10 to 38 fermions held together by a power-law potential

N identical fermions move in the three-dimensional continuum at zero total momentum, with H = Σpᵢ²/2m + Σv(rᵢⱼ) over all pairs and v(r) = −1/√r. Units are ħ = m = 1. They have three spin states. Bound the bottom E of the spectrum when these hold 4 + 3 + 3, 8 + 6 + 2 or 20 + 14 + 4 particles.

Bounds are rounded outwards (lower ones down, upper ones up), with each boson energy in the summary rounded up. Gaps come from the printed numbers.

Pairs. At zero total momentum H is the sum over pairs of ap² + v with a = 2/N (Hall–Post), so an even pair is above that operator's lowest even level, and an odd pair above its lowest odd one (0 if there is none). Even pairs outnumber odd ones by at most Σ(column − row) over the Young diagram whose columns are the spin populations.
Stars. H is also half the sum, over each choice of a central particle, of the others moving independently around it in ap² + v with a = 1/(N − 1) (Lévy-Leblond). They must fill its levels by Pauli's rule. Let Fₙ be the sum of the lowest n states; labels such as 1p count the levels within a partial wave. A spin state with n particles then contributes [(N − n)Fₙ + nFₙ₋₁]/2.
Upper bounds come from determinants of oscillator orbitals, the lowest being exp(−r²/2s), filled in the order x, y, z, xx, xy, xz, yy, …. With Q quanta, their internal kinetic energy is (Q + (3/2)(N − 1))/2s, and their potential energy is a sum of Talmi integrals Iₖ, the means of v in the densities r²ᵏ exp(−r²/2s). As v is concave in r², any tangent α + λr² lies above it, and that solvable problem bounds E from the same side (envelope theory).

N = 4 + 3 + 3. At a = 1/5 the even and odd levels are at least −0.7491 and −0.4901. The diagram gives −3, so at least 24 of the 45 pairs are odd, and E ≥ 21 × (−0.7491) + 24 × (−0.4901) ≥ −27.50. At a = 1/9 the lowest states are at or above −0.9112 (1s) and −0.5962 (1p ×3), so E ≥ 3 F₄ + 9 F₃ + 3 F₂ = 3 × (−2.6998) + 9 × (−2.1036) + 3 × (−1.5074) ≥ −31.56. The determinant has Q = 7 and ⟨H⟩ = 10.25/s + 17I₀ + 21I₁ + 7I₂. At s = 1.27, I₀, I₁, … ≈ −0.8102, −0.6751, −0.6076, so ⟨H⟩ ≈ 8.07 − 32.20 and E ≤ −24.13. The tangent at r = 2.59 has α ≈ −0.77671 and λ ≈ 0.023157, so E ≤ 45α + 20.5√(20λ) ≤ −21.00.

N = 8 + 6 + 2. At a = 1/8 the even and odd levels are at least −0.8761 and −0.5733. The diagram gives −34, so at least 77 of the 120 pairs are odd, and E ≥ 43 × (−0.8761) + 77 × (−0.5733) ≥ −81.9. At a = 1/15 the lowest states are at or above −1.0804 (1s), −0.7069 (1p ×3), −0.6492 (2s) and −0.5463 (1d ×5), so E ≥ 4 F₈ + 4 F₇ + 5 F₆ + 3 F₅ + 7 F₂ + F₁ = 4 × (−5.4892) + 4 × (−4.9429) + 5 × (−4.3966) + 3 × (−3.8503) + 7 × (−1.7873) + 1 × (−1.0804) ≥ −88.9. The determinant has Q = 19 and ⟨H⟩ = 20.75/s + (949/32)I₀ + (511/8)I₁ − (69/16)I₂ + (211/8)I₃ + (141/32)I₄. At s = 0.942, I₀, I₁, … ≈ −0.8730, −0.7275, −0.6547, −0.6080, −0.5742, so ⟨H⟩ ≈ 22.03 − 88.10 and E ≤ −66.0. The tangent at r = 2.45 has α ≈ −0.7986 and λ ≈ 0.02661, so E ≤ 120α + 41.5√(32λ) ≤ −57.5.

N = 20 + 14 + 4. At a = 1/19 the even and odd levels are at least −1.169 and −0.765. The diagram gives −265, so at least 484 of the 703 pairs are odd, and E ≥ 219 × (−1.169) + 484 × (−0.765) ≥ −626.3. At a = 1/37 the lowest states are at or above −1.460 (1s), −0.956 (1p ×3), −0.878 (2s), −0.739 (1d ×5), −0.700 (2p ×3), −0.659 (3s) and −0.614 (1f ×7), so E ≥ 9 F₂₀ + 10 F₁₉ + 12 F₁₄ + 7 F₁₃ + 17 F₄ + 2 F₃ = 9 × (−15.344) + 10 × (−14.730) + 12 × (−11.660) + 7 × (−11.001) + 17 × (−4.328) + 2 × (−3.372) ≥ −582.7. The determinant has Q = 75 and ⟨H⟩ ≈ 65.25/s − 477.956/s^(1/4). At s = 0.446, ⟨H⟩ ≈ 146.30 − 584.86 and E ≤ −438.5. The tangent at r = 1.9 has α ≈ −0.90685 and λ ≈ 0.050241, so E ≤ 703α + 130.5√(76λ) ≤ −382.5.

Summary. The first bound puts every pair in the even level. The gap is between the best lower bound and the upper one, relative to the size of the lower bound.
N | no Pauli rule | parity | stars | upper bound | gap
4 + 3 + 3 | −33.71 | −27.50 | −31.56 | −24.13 | 12% (parity)
8 + 6 + 2 | −105.2 | −81.9 | −88.9 | −66.0 | 19% (parity)
20 + 14 + 4 | −821.9 | −626.3 | −582.7 | −438.5 | 25% (stars)
Subtracting the energy of a Gaussian state of as many bosons proves that antisymmetry costs at least −27.50 + 32.72 = 5.22 for N = 10, −81.9 + 102.0 = 20.1 for N = 16 and −582.7 + 797.8 = 215.1 for N = 38.